Freezing one spin at a time: a lower bound for a C₁₁H₁₁ anion with one square in the Hubbard model

The neutral parent is C₁₁H₁₁, with the SMILES [CH2]C=CC(C=C)=CC1=CC=C1. Its 11 carbons, numbered in that order, have one π orbital each, and the 11 bonds are 1–2–3–4–5–6, 7–8–9–10–11, 4–7 and 8–11. The Hamiltonian is H = −t Σ hᵢⱼ + U Σ nᵢ↑nᵢ↓, where hᵢⱼ = Σσ (c†ᵢσ cⱼσ + h.c.) hops along a bond. Here t = 1 and U = 1, so energies are in units of t.

We bound E₀, the lowest energy of this finite lattice model with 12 π electrons, from below using only 11×11 matrices.

Bounds are rounded outwards (lower ones down, upper ones up), unless marked “about”. Gaps and percentages come from the printed numbers.

The Hückel levels are ±2.240, ±1.884, ±1.289, ±0.819, ±0.317 and 0, so 12 free electrons close a shell below a gap of 0.317. Minimizing the one-body part and the interaction separately gives about −12.10. From above, the best determinant found gives −9.731 and a Lanczos vector of spin 0 over 213,444 determinants gives E₀ ≤ −9.944, a correlation energy of 0.213.

Every multiplet has a state with six electrons of each spin. Write H = H↑ + H↓, where H↑ has the up spins' one-body terms and half of the interaction. The down electrons don't move in H↑ (a Falicov–Kimball model), so its minimum is found by freezing them on six atoms, raising those by 0.5, and filling the lowest six levels. H↓ has the same minimum. There are 462 patterns, in 336 symmetry classes, and all were bounded in interval arithmetic in 0.02 s. These are the lowest eight and the highest two. A bond is cut if just one of its ends holds a frozen electron.

frozen on | equivalent patterns | bonds cut | moving electrons there | energy ≥
{2, 4, 5, 6, 8, 10} | 1 | 9 | 2.44 | −5.1986
{2, 4, 6, 7, 8, 10} | 1 | 9 | 2.47 | −5.1888
{2, 3, 4, 6, 8, 10} | 1 | 9 | 2.51 | −5.1749
{1, 2, 4, 6, 8, 10} | 1 | 10 | 2.54 | −5.1670
{2, 3, 4, 5, 8, 10} | 1 | 8 | 2.54 | −5.1667
{2, 4, 5, 7, 8, 10} | 1 | 8 | 2.54 | −5.1660
{1, 2, 3, 5, 7, 10} | 1 | 7 | 2.57 | −5.1604
{1, 3, 4, 5, 8, 10} | 1 | 9 | 2.56 | −5.1599
{3, 5, 6, 9, 10, 11} | 1 | 5 | 3.34 | −4.8393
{3, 7, 8, 9, 10, 11} | 1 | 3 | 3.36 | −4.8332

With {2, 4, 5, 6, 8, 10} frozen, the filled levels are −1.990, −1.596, −0.989, −0.481, −0.142 and 0, and the next is 0.656. Before rounding, the filled levels add up to the table's first energy, so E₀ ≥ 2×(−5.1986) = −10.3972. That closes 79% of the distance from −12.10 to the upper bound and leaves 213% of the correlation energy.

Nothing yet makes the frozen and the moving electrons share one density, as the two spins do at Sᶻ = 0 in any multiplet. Adding Σ wᵢ(nᵢ↑ − nᵢ↓) to H↑ and subtracting it from H↓ leaves H unchanged, and keeps the halves mirror images. A moving electron now pays wᵢ and a frozen one −wᵢ. The table gives mean densities per spin and atom for the pattern above, each rounded on its own, and tuned values of w, with w₁ = 0.

equivalent atoms | frozen | moving | trial state | w
1 | 0 | 0.70 | 0.50 | 0
2 | 1 | 0.40 | 0.50 | −0.02
3 | 0 | 0.66 | 0.50 | 0
4 | 1 | 0.40 | 0.50 | −0.03
5 | 1 | 0.51 | 0.50 | −0.04
6 | 1 | 0.43 | 0.50 | −0.01
7 | 0 | 0.63 | 0.50 | −0.02
8 | 1 | 0.37 | 0.51 | −0.01
9, 11 | 0 | 0.79 | 0.73 | 0.07
10 | 1 | 0.34 | 0.53 | −0.01

lowest patterns now | bonds cut | filled levels' sum ≥ | Σw over the pattern | energy ≥
{2, 4, 6, 8, 9, 10} | 9 | −5.0648 | −0.01 | −5.0548
{2, 3, 4, 6, 8, 10} | 9 | −5.1348 | −0.08 | −5.0548
{2, 5, 6, 7, 9, 11} | 9 | −5.0039 | 0.05 | −5.0539
{1, 3, 4, 6, 8, 10} | 10 | −5.1133 | −0.06 | −5.0533
{1, 3, 6, 7, 8, 10} | 9 | −5.1029 | −0.05 | −5.0529
{1, 2, 3, 6, 8, 10} | 7 | −5.1028 | −0.05 | −5.0528

So E₀ ≥ 2×(−5.0548) = −10.1096, and the gap shrinks by 63%, to 78% of the correlation energy. For other U and electron numbers N the same steps give:

U | N | a lowest pattern at w = 0 | bonds cut | E₀ ≥ | with tuned w | E₀ ≤ (determinant)
−4 | 12 | {1, 3, 5, 7, 9, 11} | 11 | −31.119 | −30.820 | −29.004
0.5 | 12 | {2, 4, 5, 6, 8, 10} | 9 | −11.678 | −11.508 | −11.413
2 | 12 | {2, 4, 5, 6, 8, 10} | 9 | −8.141 | −7.764 | −6.680
4 | 12 | {2, 4, 5, 6, 8, 10} | 9 | −4.381 | −3.905 | −1.852
8 | 12 | {2, 4, 8, 9, 10, 11} | 6 | 1.510 | 1.945 | 4.262
16 | 12 | {2, 4, 8, 9, 10, 11} | 6 | 10.626 | 11.146 | 13.117
1 | 10 | {1, 3, 7, 9, 11} | 9 | −11.398 | −11.110 | −10.731
1 | 14 | {2, 4, 5, 6, 7, 8, 10} | 7 | −8.488 | −8.159 | −7.941